Consistent marginals for the XXZ chain in a transverse field

Each site n ∈ ℤ has a spin ½, with Pauli matrices Xₙ, Yₙ, Zₙ, and

H = Σₙ [YₙYₙ₊₁ + ZₙZₙ₊₁ + 0.5 XₙXₙ₊₁ − 0.5 Zₙ].

Bound the ground-state energy per site, e, by requiring a cluster's density matrix to look translation invariant.

Gaps and percentages come from the printed, rounded numbers, unless stated otherwise.

On sites 1…5, sharing each term equally among its copies gives

K = (1/4) (Y₁Y₂ + Y₂Y₃ + Y₃Y₄ + Y₄Y₅ + Z₁Z₂ + Z₂Z₃ + Z₃Z₄ + Z₄Z₅) + (1/8) (X₁X₂ + X₂X₃ + X₃X₄ + X₄X₅) − (1/10) (Z₁ + Z₂ + Z₃ + Z₄ + Z₅),

whose translates add up to H. The sectors of K begin at −1.724 for even parity of the number of steps down from all spins up and −1.532 for odd. So e ≥ −1.724 (bounds are verified and rounded outwards). Averaged over translations, the true state has the same reduced density matrix (marginal) on sites 1…4 and on 2…5, and minimizing ⟨K⟩ under that condition raises the bound to −1.582. To see what matters, each row below requires one more operator to have the same mean on all its copies in the cluster. Each was picked for its gain and simplicity, from up to 13 tried at that step.

operator | copies' means in the previous optimal density matrix | e ≥ | part of the full gain so far | lost if only this row is dropped (from unrounded values)
ZₙZₙ₊₁Zₙ₊₂ | −0.80, 0.26, −0.80 | −1.638 | 61% | under 0.1%
XₙXₙ₊₁ | −0.69, −0.43, −0.43, −0.69 | −1.603 | 85% | 0.8%
YₙYₙ₊₁ | −0.692, −0.647, −0.647, −0.692 | −1.599 | 88% | 3%
Zₙ | 0.087, 0.071, 0.024, 0.071, 0.087 | −1.598 | 89% | 3%
ZₙZₙ₊₁ | −0.658, −0.621, −0.621, −0.658 | −1.595 | 91% | 2%

The multipliers of these conditions add terms that cancel between translates. Rounded, they give the certificate

K′ = 0.16 Y₁Y₂ + 0.34 Y₂Y₃ + 0.34 Y₃Y₄ + 0.16 Y₄Y₅ + 0.18 Z₁Z₂ + 0.32 Z₂Z₃ + 0.32 Z₃Z₄ + 0.18 Z₄Z₅ + 0.08 X₁X₂ + 0.17 X₂X₃ + 0.17 X₃X₄ + 0.08 X₄X₅ − 0.04 Z₁ − 0.12 Z₂ − 0.18 Z₃ − 0.12 Z₄ − 0.04 Z₅ − 0.02 Z₁Z₂Z₃ + 0.04 Z₂Z₃Z₄ − 0.02 Z₃Z₄Z₅.

The sectors of K′ begin at −1.590 for even parity and −1.6035 for odd. So e ≥ −1.604. The last row's −1.595 uses the multipliers before rounding, and the full −1.582 uses all the conditions, in separate certificates.

Matrix-product states of bond dimension χ give e ≤ −1.460 (χ = 2), −1.505 (χ = 4), −1.512 (χ = 8) and −1.513 (χ = 16 to 32). The best product state found has −1.031, so the correlation energy is about 0.482. The table's three lower bounds impose no condition, equal means for the terms of H, and equal marginals. The gap from the third to −1.513 is given relative to the correlation energy.

cluster | states | no condition | terms of H | marginals | gap | time
1, 2 | 4 | −2.5 | −2.5 | −2.5 | 205% | 0.2 s
1, 2, 3 | 8 | −1.851 | −1.704 | −1.704 | 40% | 0.02 s
1…4 | 16 | −1.809 | −1.687 | −1.687 | 36% | 0.03 s
1…5 | 32 | −1.724 | −1.595 | −1.582 | 14% | 0.03 s
1…6 | 64 | −1.679 | −1.582 | −1.580 | 14% | 0.05 s
1…7 | 128 | −1.666 | −1.559 | −1.548 | 7.3% | 0.5 s

Hence −1.548 ≤ e ≤ −1.513. The lower bound comes from the marginals on sites 1…7, by a separate certificate that is not printed. On sites 1…7, operators outside H close 24% of the gap left at −1.559.

uncertified mean | optimum on 5 spins | on 7 | trial state
YₙYₙ₊₁ | −0.667 | −0.655 | −0.636
ZₙZₙ₊₁ | −0.626 | −0.605 | −0.599
XₙXₙ₊₁ | −0.540 | −0.524 | −0.500
Zₙ | 0.036 | 0.052 | 0.058
ZₙZₙ₊₁Zₙ₊₂ | −0.090 | −0.127 | −0.133

The optimum has entropy 1.10 bits on sites 1…5 but 1.35 on 1…4, a drop that no translation-invariant state can have. On 1…7 the drop is 0.24 bits.

With coefficient g on O = Zₙ, equal marginals within sites 1…6 and freshly optimized trial states with χ ≤ 16 give:

g | e ≥ | e ≤ | product state | gap | ⟨O⟩ at the optimum | in the trial state
−0.25 | −1.579 | −1.503 | −1.008 | 15% | 0.002 | 0.027
−0.5 | −1.580 | −1.513 | −1.031 | 14% | 0.004 | 0.058
−0.75 | −1.586 | −1.532 | −1.070 | 12% | 0.063 | 0.092
−1 | −1.610 | −1.559 | −1.125 | 12% | 0.132 | 0.127
−1.5 | −1.686 | −1.642 | −1.281 | 12% | 0.188 | 0.206